Casimir inequalities for a spin-(½, ½, 3/2, ½) Heisenberg strip with four sites and one hexagon per cell

Each cell n ∈ ℤ has spins aₙ, bₙ, cₙ and dₙ of lengths ½, ½, 3/2 and ½ (ħ = 1), and

H = Σₙ [2 aₙ·bₙ + 4 (aₙ·cₙ + dₙ·aₙ₊₁) − 3 (bₙ·bₙ₊₁ + cₙ·dₙ)].

Bound the ground-state energy per cell, e, in exact rationals by adding angular momenta.

Bounds and percentage ranges are rounded outwards (lower ends down, upper ends up), but a fraction's decimal after ≈ is rounded to the nearest. The gap and percentages come from the printed bounds.

Averaged over n, let x = ⟨aₙ·bₙ⟩, y = ⟨aₙ·cₙ⟩, z = ⟨dₙ·aₙ₊₁⟩, u = ⟨bₙ·bₙ₊₁⟩ and v = ⟨cₙ·dₙ⟩, so that e = 2x + 4y + 4z − 3u − 3v. A block here is two groups of spins, with one coupling inside each and one between them. The pairs in a group of total length A add up to [A(A + 1) − Σs(s + 1)]/2, and groups of lengths A ≥ B have a scalar product in [−B(A + 1), AB]. A block's lowest level is a linear inequality on the means, and a linear program combines these.

Single bonds give x ≥ −3/4, y ≥ −5/4, z ≥ −3/4, u ≤ 1/4 and v ≤ 3/4, so e ≥ −3/2 − 5 − 3 − 3/4 − 9/4 = −25/2 = −12.5.

Blocks of three spins:
- a₁·(b₁ + c₁) ≥ −½×(2 + 1), so x + y ≥ −3/2 (the last optimum had −2).
- a₂·(d₁ + b₂) ≥ −½×(1 + 1), so x + z ≥ −1 (was −3/2).
- a₂·(d₁ + c₂) ≥ −½×(2 + 1), so y + z ≥ −3/2 (was −2).
Then e = (x + y) + (x + z) + 3(y + z) − 3u − 3v ≥ −3/2 − 1 − 9/2 − 3/4 − 9/4 = −10. An optimal point is x = −1/2, y = −1, z = −1/2, u = 1/4, v = 3/4.

Blocks of four spins:
- a₂·(d₁ + b₂ + c₂) ≥ −½×(5/2 + 1), so x + y + z ≥ −7/4 (was −2).
Then e = 2(x + y + z) + 2(y + z) − 3u − 3v ≥ −7/2 − 3 − 3/4 − 9/4 = −19/2 = −9.5. An optimal point is x = −1/4, y = −5/4, z = −1/4, u = 1/4, v = 3/4. Such blocks of five or six gain nothing in x, y, z, u and v alone.

All two-group blocks of up to six among nine consecutive spins (ordered a₁, b₁, c₁, d₁, a₂, …), with 32 unknowns, stay at −19/2.

From above, take products of blocks in which two groups at full length are coupled to their least total spin. The projection theorem gives the moments, and a bond between blocks has their product. Periods of 1 and 2 cells were searched.
- Single spins, repeated every cell: point a₁ up and b₁, c₁, d₁ down. Then x = −1/4, y = −3/4, z = −1/4, u = 1/4 and v = 3/4, so e ≤ −15/2 = −7.5.
- Pairs, repeated every cell: couple c₁ with a₁ to total spin 1, pointing up, so that ⟨a₁·c₁⟩ = −5/4, ⟨cᶻ₁⟩ = 5/4 and ⟨aᶻ₁⟩ = −1/4; point b₁, d₁ up. Then x = −1/8, y = −5/4, z = −1/8, u = 1/4 and v = 5/8, so e ≤ −67/8 = −8.375.
- Up to five spins, repeated every cell: couple d₁ + b₂ + c₂ (spin 5/2) with a₂ to total spin 2, pointing up, so that, for example, ⟨d₁·a₂⟩ = −7/20, ⟨a₂·c₂⟩ = −21/20, ⟨dᶻ₁⟩ = 7/15, ⟨cᶻ₂⟩ = 7/5 and ⟨aᶻ₂⟩ = −1/3. Then x = −7/20, y = −21/20, z = −7/20, u = 49/225 and v = 49/75, so e ≤ −1337/150 ≈ −8.9133.

Numerically, locally translation-invariant density matrices on 9 spins certify e ≥ −9.1465 (0.9 s for the best cluster tried), and a matrix-product state of bond dimension 32 certifies e ≤ −9.1398 (0.7 s). The gap between the rational bounds −19/2 and −1337/150 is 0.587, about 6.4% of |e| ≈ 9.1398. By the numerical bounds, the rational lower bound's own error is 60 to 62% of that gap.

The matrix-product state has x = −0.2520, y = −1.1238, z = −0.3286, u = 0.2455 and v = 0.6965 (uncertified). Its excess over −19/2 is the sum of each inequality's slack times its multiplier:

inequality | slack | multiplier | product
x + y + z ≥ −7/4 | 0.0456 | 2 | 0.0912
y + z ≥ −3/2 | 0.0476 | 2 | 0.0952
u ≤ 1/4 | 0.0045 | 3 | 0.0135
v ≤ 3/4 | 0.0535 | 3 | 0.1605

These products, from the rounded means, add up to 0.3604.